Certified bond orders and charges of a C₁₁H₁₁ cation with one square in the Hubbard model

The neutral parent is C₁₁H₁₁, with the SMILES [CH2]C=C(C=C)C(=C)C1=CC=C1. Its 11 carbons, numbered in that order, have one π orbital each, and the 11 bonds are 1–2–3–4–5, 6–7, 8–9–10–11, 3–6, 6–8 and 8–11. The Hamiltonian is H = −t Σ hᵢⱼ + U Σ nᵢ↑nᵢ↓, where hᵢⱼ = Σσ (c†ᵢσ cⱼσ + h.c.) hops along a bond. Here t = 1 and U = 2, so energies are in units of t.

Consider the lowest state of this finite lattice model with 10 π electrons and total spin S = Sᶻ = 0, or the equal mixture if there are several. We bound its expectation values of 12 local operators X, such as h₁₂, n₉, n₁↑n₁↓ and S₁·S₂. A bond's order is ⟨hᵢⱼ⟩/2.

Bounds are rounded outwards (lower ones down, upper ones up, after a tiny safety margin that can shift even round values). Ratios and percentages come from the printed numbers.

The Hückel levels are ±2.311, ±1.863, ±1.089, ±1 and 0 (three times), so 10 free electrons leave an open shell, with two in the three orbitals at 0. A Lanczos vector of spin 0 over 213,444 determinants shows that the lowest singlet has ⟨H⟩ ≤ −9.1799, against −8.5393 for the best determinant found, a correlation energy of 0.6406. So that singlet's ⟨X⟩ lies between the least and greatest values over all moments that obey its ceiling on ⟨H⟩, make ⟨A†B⟩ a positive semidefinite matrix, and have ⟨A†Z⟩ = 0 for Z = Σnᵢ − 10 and the total Sᶻ and S⁺. They are also invariant under spin rotations and the four permutations of the atoms that preserve H. A and B run over 1, cᵢσ, nᵢ, nᵢ↑nᵢ↓, cᵢ↑cᵢ↓ and the spins Sᵢ and the families below, together with adjoints, spin-rotated images and i ↔ j.

level | added | moments | ⟨H⟩ ≥ | room under the ceiling | room/correlation energy | seconds for all X
1 | nᵢ↓cᵢ↑ on the 11 atoms | 330 | −9.9780 | 0.7981 | 125% | 2.7
2 | Sᶻᵢcⱼ↑ + S⁻ᵢcⱼ↓ on the 11 bonds | 619 | −9.5301 | 0.3502 | 55% | 8.1
3 | Sᶻᵢcₖ↑ + S⁻ᵢcₖ↓ on the 12 pairs i, k two bonds apart; c†ⱼ↓cᵢ↑cᵢ↓ on the 11 bonds | 1677 | −9.3375 | 0.1576 | 25% | 74
4 | stationarity conditions, ⟨[H, A†B]⟩ = 0, true of any eigenstate, for A and B of the form cᵢ↑ or nᵢ↓cᵢ↑ | 1753 | −9.3197 | 0.1398 | 22% | 86

Each end of each interval on ⟨X⟩ has its own verified certificate.

X | level 1 | level 2 | level 3 | level 4 | symmetry-averaged trial state
h₁₂ | [0.65, 1.95] | [0.96, 1.84] | [1.151, 1.739] | [1.262, 1.630] | 1.540
h₂₃ | [0.20, 1.40] | [0.51, 1.33] | [0.697, 1.239] | [0.799, 1.135] | 0.967
h₃₆ | [−0.30, 1.72] | [0.11, 1.50] | [0.394, 1.320] | [0.553, 1.121] | 0.905
h₆₇ | [−0.03, 1.97] | [0.37, 1.84] | [0.652, 1.684] | [0.798, 1.545] | 1.289
h₈₉ | [0.10, 1.34] | [0.36, 1.22] | [0.538, 1.119] | [0.662, 0.984] | 0.850
h₁₂ − h₈₉ | [−0.36, 1.56] | [0.00, 1.25] | [0.210, 1.041] | [0.390, 0.880] | 0.690
n₃ | [0.27, 1.52] | [0.44, 1.30] | [0.526, 1.144] | [0.675, 1.012] | 0.750
n₉ | [0.38, 1.32] | [0.54, 1.18] | [0.646, 1.103] | [0.682, 1.052] | 0.994
n₁↑n₁↓ | [−0.01, 0.40] | [0.00, 0.27] | [0.020, 0.197] | [0.054, 0.138] | 0.083
n₆↑n₆↓ | [−0.01, 0.58] | [0.01, 0.41] | [0.042, 0.312] | [0.088, 0.220] | 0.166
S₁·S₂ | [−0.69, 0.69] | [−0.56, −0.14] | [−0.487, −0.216] | [−0.441, −0.271] | −0.367
S₃·S₆ | [−0.68, 0.68] | [−0.43, 0.13] | [−0.299, 0.056] | [−0.270, 0.040] | −0.099

Level 3 proves that bond 1–2 has a higher order than 8–9. No level proves that atom 3 has a positive π charge, as in the trial state. Subtracting level 4's intervals of h₁₂ and h₈₉ would give [0.278, 0.968], 1.41 times as wide as bounding the difference itself. Stationarity narrows the intervals by 13% for S₃·S₆ up to 53% for n₁↑n₁↓.

A worse trial state raises the ceiling. At level 3 the interval for h₈₉ then grows like this:

ceiling raised by | room | interval | width/√room
0 | 0.1576 | [0.538, 1.119] | 1.5
0.2 | 0.3576 | [0.360, 1.228] | 1.5
0.5 | 0.6576 | [0.163, 1.320] | 1.4
2 | 2.1576 | [−0.488, 1.415] | 1.3

From the first row to the third, the width goes as the room to the power 0.48, near the ½ expected if the least energy at fixed ⟨X⟩ is quadratic in ⟨X⟩.